Ground state of a quantum graph with four independent loops and six Dirichlet ends

The wires are AB, AC, AD, BE, CE, DF, EF, FG, GH, GL, HI, HK, IJ, JK, JL, BO, CO, DO, IO, KO, LO of length 1. On each, the Hamiltonian is −d²/dx². At an end marked O, ψ = 0. At the vertices A to L, ψ is continuous and its outgoing slopes add up to zero. Bound the lowest level λ₁.

Bounds are rounded outwards (lower ones down, upper ones up), and the tabulated energies are rounded up. Gaps come from the printed bounds.

The total length is 21, and every point has two routes to O that share no wire, so rearrangement onto an interval gives λ₁ ≥ π²/441 ≥ 0.0223.

The torsion function w solves −w″ = 1. Its vertex values, named after the vertices, obey Σ(own − neighbour's)/ℓ = Σℓ/2, summed over a vertex's wires, of lengths ℓ:

6A − 2B − 2C − 2D = 3
−2A + 6B − 2E = 3
−2A + 6C − 2E = 3
−2A + 6D − 2F = 3
−2B − 2C + 6E − 2F = 3
−2D − 2E + 6F − 2G = 3
−2F + 6G − 2H − 2L = 3
−2G + 6H − 2I − 2K = 3
−2H + 6I − 2J = 3
−2I + 6J − 2K − 2L = 3
−2H − 2J + 6K = 3
−2G − 2J + 6L = 3

So (A, B, C, D, E, F, G, H, I, J, K, L) = (91, 77, 77, 80, 101, 110, 110, 101, 77, 91, 77, 80)/26.

wire | ℓ | w, with x from the first end | maximum | ∫w | ∫w²
AB | 1 | 7/2 − x/26 − x²/2 | 7/2 at A | 3.3141 | 11.009
AC | 1 | 7/2 − x/26 − x²/2 | 7/2 at A | 3.3141 | 11.009
AD | 1 | 7/2 + x/13 − x²/2 | 3.503 at x = 1/13 | 3.3718 | 11.385
BE | 1 | 77/26 + 37x/26 − x²/2 | 101/26 at E | 3.5064 | 12.367
CE | 1 | 77/26 + 37x/26 − x²/2 | 101/26 at E | 3.5064 | 12.367
DF | 1 | 40/13 + 43x/26 − x²/2 | 55/13 at F | 3.7372 | 14.079
EF | 1 | 101/26 + 11x/13 − x²/2 | 4.243 at x = 11/13 | 4.1410 | 17.159
FG | 1 | 55/13 + x/2 − x²/2 | 4.356 at x = 1/2 | 4.3141 | 18.613
GH | 1 | 55/13 + 2x/13 − x²/2 | 4.243 at x = 2/13 | 4.1410 | 17.159
GL | 1 | 55/13 − 17x/26 − x²/2 | 55/13 at G | 3.7372 | 14.079
HI | 1 | 101/26 − 11x/26 − x²/2 | 101/26 at H | 3.5064 | 12.367
HK | 1 | 101/26 − 11x/26 − x²/2 | 101/26 at H | 3.5064 | 12.367
IJ | 1 | 77/26 + 27x/26 − x²/2 | 7/2 at J | 3.3141 | 11.009
JK | 1 | 7/2 − x/26 − x²/2 | 7/2 at J | 3.3141 | 11.009
JL | 1 | 7/2 + x/13 − x²/2 | 3.503 at x = 1/13 | 3.3718 | 11.385
BO | 1 | 77/26 − 32x/13 − x²/2 | 77/26 at B | 61/39 | 3.179
CO | 1 | 77/26 − 32x/13 − x²/2 | 77/26 at C | 61/39 | 3.179
DO | 1 | 40/13 − 67x/26 − x²/2 | 40/13 at D | 1.6218 | 3.421
IO | 1 | 77/26 − 32x/13 − x²/2 | 77/26 at I | 61/39 | 3.179
KO | 1 | 77/26 − 32x/13 − x²/2 | 77/26 at K | 61/39 | 3.179
LO | 1 | 40/13 − 67x/26 − x²/2 | 40/13 at L | 1.6218 | 3.421

For a positive function, the least value of −w″/w is a lower bound (Barta), so λ₁ ≥ 1/max w ≥ 0.2295. As a trial state, w gives λ₁ ≤ ∫w/∫w² ≈ 63.596/216.92, at most 0.2932.

Grounding one more vertex (ψ = 0 there) gives a lowest level of at most λ₂. The new torsion function peaks at 3.717 for A, 3.796 for B, 3.796 for C, 3.540 for D, 3.424 for E, 2.788 for F, 2.788 for G, 3.424 for H, 3.796 for I, 3.717 for J, 3.796 for K and 3.540 for L. With F grounded it has A = 39/19, B = 33/19, C = 33/19, D = 45/38, E = 63/38, G = 15/7, H = 39/14, I = 33/14, J = 39/14, K = 33/14, L = 15/7 and peaks on HI, on HK, on IJ and on JK, so Barta gives λ₂ ≥ 0.358.

The energy of w is 63.596/216.92 ≈ 0.29318, and its variance is 21/216.92 − 0.29318² ≈ 0.01086. Temple's bound is 0.29318 − 0.01086/(0.358 − 0.29318), so λ₁ ≥ 0.1256, no better than Barta's 0.2295. Each further step solves −v″ = w and replaces w by v. The table gives its energy and variance, and Temple's bound both with λ₂ ≥ 0.358 and with λ₂ ≥ 0.479, which an exact count of levels proves.

step | upper | variance | lower, with 0.358 | with 0.479 | smaller gap/upper | time so far
1 | 0.2932 | 0.01086 | 0.1256 | 0.2347 | 20% | <1 ms
2 | 0.291183 | 6.7×10⁻⁵ | 0.29018 | 0.29082 | 0.12% | 3 ms
3 | 0.291130 | 2.65×10⁻⁶ | 0.291090 | 0.291115 | 0.0052% | 5 ms
4 | 0.29112754 | 1.272×10⁻⁷ | 0.29112563 | 0.29112686 | 0.00023% | 8 ms